Ground state of 27 particles with the Riesz repulsion 1/r⁶ in a 3D harmonic trap

27 identical classical particles move in 3 dimensions, each with the energy U = ρ²/2 at distance ρ from the centre. Each of the 351 pairs adds v = 1/r⁶, with r the straight-line distance. Enclose the lowest energy E₀ over all configurations.

Bounds are rounded outwards (lower ones down, upper ones up). Gaps come from the printed bounds.

The tangent in r² at r = 1.89 gives v ≥ 0.087758 − 0.018426r² (rounded outwards). As Σ_pairs r² ≤ 27 Σρ², each particle is left with U − 0.497502ρ² ≥ 0, and E₀ ≥ 30.8.

The best of 600 numerical descents (point group C2), with its particles grouped by ρ, and with distances and energies from the unrounded positions:
particles | ρ | nearest r | ΣU | Σv within
4 | 0.79 | 1.26 to 1.28 | 1.253 | 1.294
23 | 1.55 to 2.03 | 1.29 to 1.41 | 39.957 | 7.528
Pairs between rows add 4.915. The total, verified and rounded up, gives E₀ ≤ 54.95.

Let K(x, x′) = Σ_m K_m(ρ, ρ′) P_m(cos γ), with Legendre polynomials of the angle γ at the centre. If each K_m is a positive semidefinite form in a few functions of ρ, then Σ_ij K, with i = j included, is a sum of squares. Subtracting it and sharing the one-body terms among the pairs gives E₀ ≥ 351 min [v − 2K(x, x′) + W(x) + W(x′)] with W = [U − K(x, x)]/26. With functions adapted to the trial configuration above, a semidefinite program picks K at sampled positions, and the minimum is then bounded rigorously on small cells, and far out by the growth of U. Its dual, the relaxed optimum, is a pair distribution that no configuration need have. The table gives its (uncertified) particle count and mean ρ in zones cut midway between the rows above. Gaps are relative to 27a|v′(a)| = 28.0, with a = 1.34 the median nearest distance.
functions for m = 0, 1, … | relaxed optimum | lower bound | gap | seconds
3 1 1 1 | 19.73 at 1.05, 7.27 at 1.93 | 34.3 | 74% | 6.2
4 2 2 1 1 1 | 3.94 at 0.56, 23.06 at 1.64 | 45.03 | 35% | 6.1
5 3 3 2 2 1 1 1 | 4.64 at 0.83, 22.36 at 1.78 | 51.85 | 11% | 5.9
6 4 4 3 3 2 2 1 1 1 | 5.15 at 0.88, 21.85 at 1.87 | 53.89 | 3.8% | 7.9
7 5 4 4 4 3 3 2 2 1 1 1 1 | 4.43 at 0.83, 22.57 at 1.86 | 54.29 | 2.4% | 7.0

Of the best kernel's gap of 0.66 (with shares from unrounded values), 16% is the trial's Σ_ij K, led by m = 7 (5%). Passing from sampled positions to whole cells loses 17%, and the rest is pairs above the minimum.

The number n of particles with ρ < 1.1875 is 4 in the trial and 4.43 in the best kernel's relaxed optimum. Once n is fixed, pairs with two, one or no particles there can have separate minima. For n = 4 a new kernel gives 6 × 0.14634 + 92 × 0.15435 + 253 × 0.15521 ≥ 54.34. One more kernel is made for n = 0 to 3 together and one for n = 5 to 27 together (23 s in all), and each n takes the best bound from any kernel, the earlier ones included:
n | E, at least
0 | 54.65
1 | 54.60
2 | 54.53
3 | 54.42
4 | 54.34
5 | 54.35
6 | 54.40
7 | 54.46
8 | 54.52
9 | 54.59
10 | 54.66
11 | 54.74
12 | 54.82
13 | 54.91
14 to 27 | 55.01
Bounds above 54.95 rule out all but n = 0 to 13 for a ground state. In all, 54.34 ≤ E₀ ≤ 54.95, a gap of 2.2% against the tangent's 86%.